Magnetization curves of an Ising model on the Shastry–Sutherland lattice, with J₁, J₂, J₃ and J₆

The infinite Shastry–Sutherland lattice has sites (1,−2), (−2,−1), (2,1), (−1,2), repeated with periods (6,0) and (0,6), with metric R² = x² + y². Each site has a spin σ = ±1, and H = Σ J σᵢσⱼ, counting each pair once, with couplings labelled by symmetry class.

class | R² | example | pairs per site
1 | 8 | (4,−1) to (2,1) | 1/2
2 | 10 | (2,1) to (−1,2) | 2
3 | 20 | (−2,−1) to (2,1) | 1
6 | 36 | (−4,1) to (2,1) | 2

Bound the least energy per site E₀ at each magnetization M from 0 to 1, for (J₁, J₂, J₃, J₆) = (20, 19, 2, −5), (6, 1, 2, 1) and (3, 2, 2, 2).

With spatial averages M = ⟨σ⟩ and C = ⟨σᵢσⱼ⟩, the energy per site is E = (1/2)J₁C₁ + 2J₂C₂ + J₃C₃ + 2J₆C₆. An inequality that holds in every state of a small cluster can be averaged over all the cluster's symmetry images. That makes it a linear constraint on these moments in any configuration, periodic or not. Below, a, b, c, … are the values on a cluster's sites, in order, and brackets give the classes of their pairs. Coexisting domains of two structures attain the chord between their points (M, E). Kanamori's method proves a chord to be E₀ by writing E minus the chord as a sum of nonnegative terms.

For (20, 19, 2, −5), E = 10C₁ + 38C₂ + 2C₃ − 10C₆. A search of periodic cells suggests these structures, with moments (M, C₁, C₂, C₃, C₆):
I: σ = −1 only where x ≡ 1 mod 2 (4-site cell); (0, 1, −1, 1, 1); E = −36
II: σ = −1 only where x − y ≡ 2 mod 3 (4-site cell); (1/2, 0, 0, 0, 1); E = −10
III: σ = +1 everywhere; (1, 1, 1, 1, 1); E = 40

On the pair a (2,1), b (−1,2) [in class 2], L₁ = ⟨(1−a)(1−b)⟩ = 1 − 2M + C₂ ≥ 0.
On the triangle a (1,−2), b (−1,2), c (1,4) [bc in class 1; ab in 3; ac in 6], ⟨(b+c−a)²⟩ = 3 + 2C₁ − 2C₃ − 2C₆ ≥ 1, as the sum is odd, so L₂ = 1 + C₁ − C₃ − C₆ ≥ 0.
On the square a (1,−2), b (−2,−1), c (2,1), d (−1,2) [ab, ac, bd, cd in 2; ad, bc in 3], ⟨(a+b+c+d−1)²⟩ = 5 − 8M + 8C₂ + 4C₃ ≥ 1, so L₃ = 1 − 2M + 2C₂ + C₃ ≥ 0.
Chord I–II is exact, as E − (52M − 36) = 14L₁ + 10L₂ + 12L₃ ≥ 0.
On (−2,−1), (2,1) [in class 3], L₄ = ⟨(1−a)(1−b)⟩ = 1 − 2M + C₃ ≥ 0.
Chord II–III is exact, as E − (100M − 60) = 38L₁ + 10L₂ + 12L₄ ≥ 0.

So in a field, with energy E − hM, M = 0 for 0 < h < 52, M = 1/2 for 52 < h < 100 and M = 1 for h > 100. A linear program at fixed M also bounds E₀, starting from the range that the one-site moment leaves each term alone (Fréchet's inequalities). The table gives its bound at the M of I and II as larger clusters are admitted, and the worst gap there, relative to the 36 by which I beats a random arrangement with the same M, which has E = 0.

M | 0 | 1/2 | gap
each term alone (Fréchet) | −60 | −10 | 67%
plus L on ≤ 3 sites | −60 | −10 | 67%
plus L on ≤ 4 sites | −36 | −10 | 0

For (6, 1, 2, 1), E = 3C₁ + 2C₂ + 2C₃ + 2C₆. The candidates are:
IV: σ = −1 only where x ≡ 2 mod 3 (4-site cell); (0, −1, 0, −1, 1); E = −3
V: σ = −1 only at (4,−7), (−4,−5), (−7,−4), (5,−4), (1,−2), (−2,−1), (10,−1), (2,1), (5,2), (−5,4), (−2,5), (2,7), (8,7), (−7,8), (−1,8), (7,10), with periods (18,0), (0,18) (36-site cell); (1/9, −7/9, −1/9, 1/9, −1/3); E = −3
VI: σ = −1 only at (4,−7), (−1,−4), (5,−4), (10,−1), (2,1), (−1,2), (7,4), (−2,5), (2,7), (1,10), with periods (6,12), (12,−12) (24-site cell); (1/6, −2/3, −1/12, −1/6, −1/6); E = −17/6
VII: σ = −1 only at (4,−7), (1,−2), (10,−1), (−4,1), (2,1), (5,2), (−5,4), (2,7), (−1,8), with periods (6,12), (12,−12) (24-site cell); (1/4, −1/2, 0, −1/3, −1/6); E = −5/2
VIII: σ = −1 only at (4,−7), (−4,−5), (−7,−4), (1,−2), (10,−1), (2,1), (5,2), (−5,4), (−2,5), (8,7), (−1,8), (7,10), with periods (18,0), (0,18) (36-site cell); (1/3, −1/3, 1/9, −1/3, −1/3); E = −19/9
IX: σ = −1 only at (4,−7), (−1,−4), (7,−2), (2,1), (−7,2), (−2,5), (8,7), (−5,10), with periods (18,0), (0,18) (36-site cell); (5/9, 1/9, 1/9, 1/9, 1/9); E = 1
III: M = 1, E = 9

On the sites of L₂, (a+b+c)² ≥ 1 gives L₅ = 1 + C₁ + C₃ + C₆ ≥ 0.
On (2,1), (−1,2), (1,4) [bc in 1; ab, ac in 2], (a+b+c)² ≥ 1 gives L₆ = 1 + C₁ + 2C₂ ≥ 0.
Chord IV–V is exact, as E + 3 = 2L₅ + L₆ ≥ 0.
On (4,−1), (2,1) [in class 1], L₇ = ⟨(1−a)(1−b)⟩ = 1 − 2M + C₁ ≥ 0.
On a (1,−2), b (−2,−1), c (−4,1), d (2,1), e (−1,2), f (1,4), add these lines, whose means follow the arrows:
  −2(a + b + c + d + e + f) → −12M
  5bc + 2ef → 7C₁
  2(ab + ad + be + ce + de + df) → 12C₂
  2(ae + bd) → 4C₃
  2(af + cd) → 4C₆
  2ac − (bf + cf) → 0, in a further class 5, with R² = 34
Over 2⁶ states the least sum is −9, so L₈ = 9 − 12M + 7C₁ + 12C₂ + 4C₃ + 4C₆ ≥ 0.
Chord V–VI is exact, as E − (3M − 10/3) = (4/3)L₅ + (1/2)L₇ + (1/6)L₈ ≥ 0.
On a (1,−2), b (2,1), c (−1,2), d (1,4) [cd in 1; ab, bc, bd in 2; ac in 3; ad in 6], ⟨(a+b+c+d−1)²⟩ = 5 − 8M + 2C₁ + 6C₂ + 2C₃ + 2C₆ ≥ 1, so L₉ = 2 − 4M + C₁ + 3C₂ + C₃ + C₆ ≥ 0.
Chord VI–VII is not proved: E − (4M − 53/15) = (4/3)L₅ + (4/5)L₇ + (1/15)L₈ + (2/5)L₉ ≥ 0 falls 1/30 short, at moments (1/5, −3/5, −1/15, −7/15, 1/15) for which no structure was found.
Chord VII–VIII is exact, as E − ((14/3)M − 11/3) = (4/3)L₅ + L₇ + (2/3)L₉ ≥ 0.
On (−4,1), (2,1) [in class 6], L₁₀ = ⟨(1−a)(1−b)⟩ = 1 − 2M + C₆ ≥ 0.
On a (1,−2), b (−2,−1), c (4,−1), d (2,1), e (−1,2), f (4,5), add:
  −f − 3e − 4(a + b + c + d) → −20M
  2cd → 2C₁
  2(ab + ac + ad + be) + de → 9C₂
  2(ae + bd) + df → 5C₃
  2bc + cf → 3C₆
  ce − ef → 0, in class 5
Over 2⁶ states the least sum is −9, so L₁₁ = 9 − 20M + 2C₁ + 9C₂ + 5C₃ + 3C₆ ≥ 0.
Chord VIII–IX is exact, as E − (14M − 61/9) = (8/9)L₄ + (23/9)L₇ + (4/3)L₁₀ + (2/9)L₁₁ ≥ 0.
Chord IX–III is exact, as E − (18M − 9) = 2L₁ + 2L₄ + 3L₇ + 2L₁₀ ≥ 0.
So M = 1/9 for 0 < h < 3, M = 1/3 for 14/3 < h < 14, M = 5/9 for 14 < h < 18 and M = 1 for h > 18. This leaves out the structures next to an unproved chord. At M = 1/9 the linear program's bound, with Fréchet's inequalities always kept, drops from −3 to −43/9 without L₅. No other single L matters there.

For (3, 2, 2, 2), E = (3/2)C₁ + 4C₂ + 2C₃ + 4C₆. The candidates are:
X: σ = −1 only where x − y ≡ 1 mod 4 (8-site cell); (0, 1, 0, −1, −1); E = −9/2
XI: σ = −1 only where x − y ≡ 0, 2 mod 5 (20-site cell); (1/5, 1/5, −1/5, −1/5, −3/5); E = −33/10
VIII: M = 1/3, E = −37/18
IX: M = 5/9, E = 23/18
III: M = 1, E = 23/2

On a (1,−2), b (−2,−1), c (4,−1), d (2,1), e (−1,2), f (5,2), g (1,4), k (−2,5), l (4,5), add:
  −(a + d + e + f + g + k) − 2(b + c + l) → −12M
  2cd + eg → 3C₁
  ab + ad + be + de + df + dg + fl + gl → 8C₂
  ae + bd + dl + fg → 4C₃
  2(bc + cl) + ag + bk + ef + kl → 8C₆
  af − dk → 0, in a further class 4, with R² = 32
Over 2⁹ states the least sum is −9, so L₁₂ = 9 − 12M + 3C₁ + 8C₂ + 4C₃ + 8C₆ ≥ 0.
Chord X–XI is exact, as E − (6M − 9/2) = (1/2)L₁₂ ≥ 0.
On a (1,−2), b (−2,−1), c (4,−1), d (2,1), e (−1,2), f (5,2), g (−5,4), k (1,4), l (−2,5), m (4,5), o (−1,8), add:
  −l − 3(a + e + f + k) − 4(b + d + m) − 5c → −30M
  3cd + ek → 4C₁
  2(ad + df) + ab + ac + be + cf + de + dk + fm + km → 12C₂
  2(bd + dm) + ae + fk → 6C₃
  3(bc + cm) + ak + bl + ef + eo + gk + lm → 12C₆
  af − dl → 0, in class 4
  ce + ck − (bg + mo) → 0, in class 5
  am + bf − (dg + do) → 0, in a further class 7, with R² = 58
  2bm − (ag + fo) → 0, in a further class 9, with R² = 72
Over 2¹¹ states the least sum is −16, so L₁₃ = 8 − 15M + 2C₁ + 6C₂ + 3C₃ + 6C₆ ≥ 0.
On a (2,−5), b (8,−5), c (−1,−4), d (5,−4), e (1,−2), f (7,−2), g (−2,−1), k (4,−1), l (2,1), m (8,1), o (−1,2), p (5,2), r (1,4), s (7,4), t (−2,5), u (4,5), add:
  −(b + t) − 2(c + s) − 3(a + d + f + g + m + o + r + u) − 4(e + p) − 7(k + l) → −52M
  4kl + 2(ce + ps) + df + or → 10C₁
  2(dk + ek + el + fk + kp + lo + lp + lr) + ad + ae + eg + fm + go + mp + pu + ru → 24C₂
  2(de + eo + fp + pr) + ak + gl + km + lu → 12C₃
  2(al + cd + co + fs + gk + ku + lm + rs) + ab + bm + dp + ef + er + gt + op + tu → 24C₆
  ag + mu − (bk + lt) → 0, in class 4
Over 2¹⁶ states the least sum is −30, so L₁₄ = 15 − 26M + 5C₁ + 12C₂ + 6C₃ + 12C₆ ≥ 0.
Chord XI–VIII is exact, as E − ((28/3)M − 31/6) = (1/3)L₁₃ + (1/6)L₁₄ ≥ 0.
On the sites of L₈, add:
  −c − 3f − 4(a + b + d + e) → −20M
  2ef + bc → 3C₁
  2(ab + ad + be + de) + df → 9C₂
  2(ae + bd) → 4C₃
  2af + cd → 3C₆
  bf − cf → 0, in class 5
Over 2⁶ states the least sum is −9, so L₁₅ = 9 − 20M + 3C₁ + 9C₂ + 4C₃ + 3C₆ ≥ 0.
Chord VIII–IX is exact, as E − (15M − 127/18) = (7/18)L₇ + (8/3)L₁₀ + (2/9)L₁₁ + (2/9)L₁₅ ≥ 0.
Chord IX–III is exact, as E − (23M − 23/2) = 4L₁ + 2L₄ + (3/2)L₇ + 4L₁₀ ≥ 0.
So M = 0 for 0 < h < 6, M = 1/5 for 6 < h < 28/3, M = 1/3 for 28/3 < h < 15, M = 5/9 for 15 < h < 23 and M = 1 for h > 23. At M = 0 the linear program's bound drops from −9/2 to −51/10 without L₁₂. No other single L matters there.

The searches whose results were kept took 2 s.